A bulk exciton with Rashba coupling in both bands

In effective atomic units, H = ½p² + 0.75(σ_xp_y − σ_yp_x) + 0.2(τ_xp_y − τ_yp_x) − 1/r describes the relative motion at zero total momentum, with Pauli matrices σ and τ for the two carriers and no exchange. Enclose E, the second level with J_z = L_z + (σ_z + τ_z)/2 = 0, even parity under x → −x combined with σ_xτ_x and even parity in z, in the 3D continuum.

Bounds are rounded outwards (lower ones down, upper ones up), and each ε up to which W ≥ 0 is proved is rounded down. Gaps and percentages come from the printed numbers.

The mirror parity makes the two helicities equal, so the couplings add. Without the attraction, H₀ has in this sector the lowest band ½p² − √((0.95p_y)² + (0.95p_x)²). Its minimum is at |p| = 0.95, where the energy is E₀ = −0.95²/2 = −0.45125. Below, a label (m, spin) stands for its normalized projection on the mirror sector, so that m = 0 with ↑↓ has the spinor (|↑↓⟩ + |↓↑⟩)/√2.

Giving 0.17p² to the attraction puts its second level in this sector, n = 2, at −0.125/0.34. Then the band of H₀ − 0.17p² starts at −0.95²/1.32 = −361/528. Together, E ≥ −1.0514.

To prove E ≥ ε, show that H − ε has at most one negative eigenvalue. For a share t of the kinetic energy, write H − ε = [t(p² + λ²)/2 − 1/r] + W. The bracket is diagonal in the Sturmians, which are Coulomb functions with the common exponent λ and ⟨1/r⟩ = 1. Its entries are tλn − 1, with n = radial nodes + ℓ + 1, so only the first few are negative. If W ≥ 0, then W ≥ WP(PWP)⁻¹PW for any projector P (Aronszajn), and with P on a few Sturmians that leaves a finite matrix.

Now P takes all Sturmians with n ≤ N. The upper bound is Rayleigh–Ritz's in the same shells, with its own λ, and both are checked in interval arithmetic.
N | functions | λ | t | lower | upper | gap/binding | seconds, given λ
2 | 3 | 1.3 | 0.3 | −0.90 | −0.12 | 4.0 | 0.008
3 | 6 | 1.3 | 0.24 | −0.80 | −0.47 | 1.7 | 0.008
5 | 15 | 1.3 | 0.173 | −0.694 | −0.607 | 0.45 | 0.01
7 | 28 | 1.3 | 0.15 | −0.658 | −0.6361 | 0.11 | 0.01
10 | 55 | 1 | 0.183 | −0.64489 | −0.64345 | 0.0075 | 0.02
14 | 105 | 1.2 | 0.153 | −0.644089 | −0.644062 | 1.4e-4 | 0.03
20 | 210 | 1.2 | 0.15 | −0.644075438 | −0.644075385 | 2.7e-7 | 0.05
The binding energy obeys 0.192825385 ≤ E₀ − E ≤ 0.192825438, and relative gaps use its lower end. The earlier lower bound falls short of the best upper one by 211% (shared kinetic energy).

Keeping only the lowest angular momenta, at N = 14 and the same λ, with t searched afresh:
max ℓ | its weight in ψ at N = 20 (uncertified) | lower | upper
0 | 0.3529 | −0.90 | −0.12
1 | 0.3976 | −0.79 | −0.547
2 | 0.1374 | −0.723 | −0.604
3 | 0.0709 | −0.680 | −0.630
4 | 0.0249 | −0.660 | −0.6386

At N = 14 and λ = 1.2, a small t leaves more Sturmians with tλn < 1, and a large t makes W ≥ 0 fail sooner:
t | 1/(tλ) | W ≥ 0 is proved up to ε = | lower
0.02 | 41.7 | −0.4749 | none found
0.04 | 20.8 | −0.4989 | none found
0.08 | 10.4 | −0.5481 | −0.64422
0.153 | 5.45 | −0.6430 | −0.644089
0.3 | 2.78 | −0.8607 | −0.861

The best Ritz function's moments (uncertified) are ⟨1/r⟩ ≈ 0.351, ⟨r⟩ ≈ 3.75, ⟨σ_xp_y − σ_yp_x⟩ ≈ −0.987, ⟨τ_xp_y − τ_yp_x⟩ ≈ −0.987 and ⟨σ·τ⟩ ≈ 1.00.

Other levels, bounded the same way:
sector | level | lower | upper | level − E ≥ | ≤
J_z = 0, odd mirror parity, even in z | 1 | −0.75389 | −0.75388 | −0.10982 | −0.10980
J_z = 1, even in z | 1 | −1.04211 | −1.04209 | −0.39804 | −0.39801
J_z = 2, even in z | 1 | −0.74411 | −0.74408 | −0.10004 | −0.10000
J_z = 0, even mirror parity, even in z | 1 | −1.16170 | −1.16166 | −0.51763 | −0.51758

Varying a factor on the coupling:
factor | E₀ | binding at least | at most
0.3 | −0.04061 | 0.14829 | 0.14830
0.7 | −0.2211 | 0.17938 | 0.17939
1 | −0.45125 | 0.19282 | 0.19283
1.4 | −0.8845 | 0.20330 | 0.20331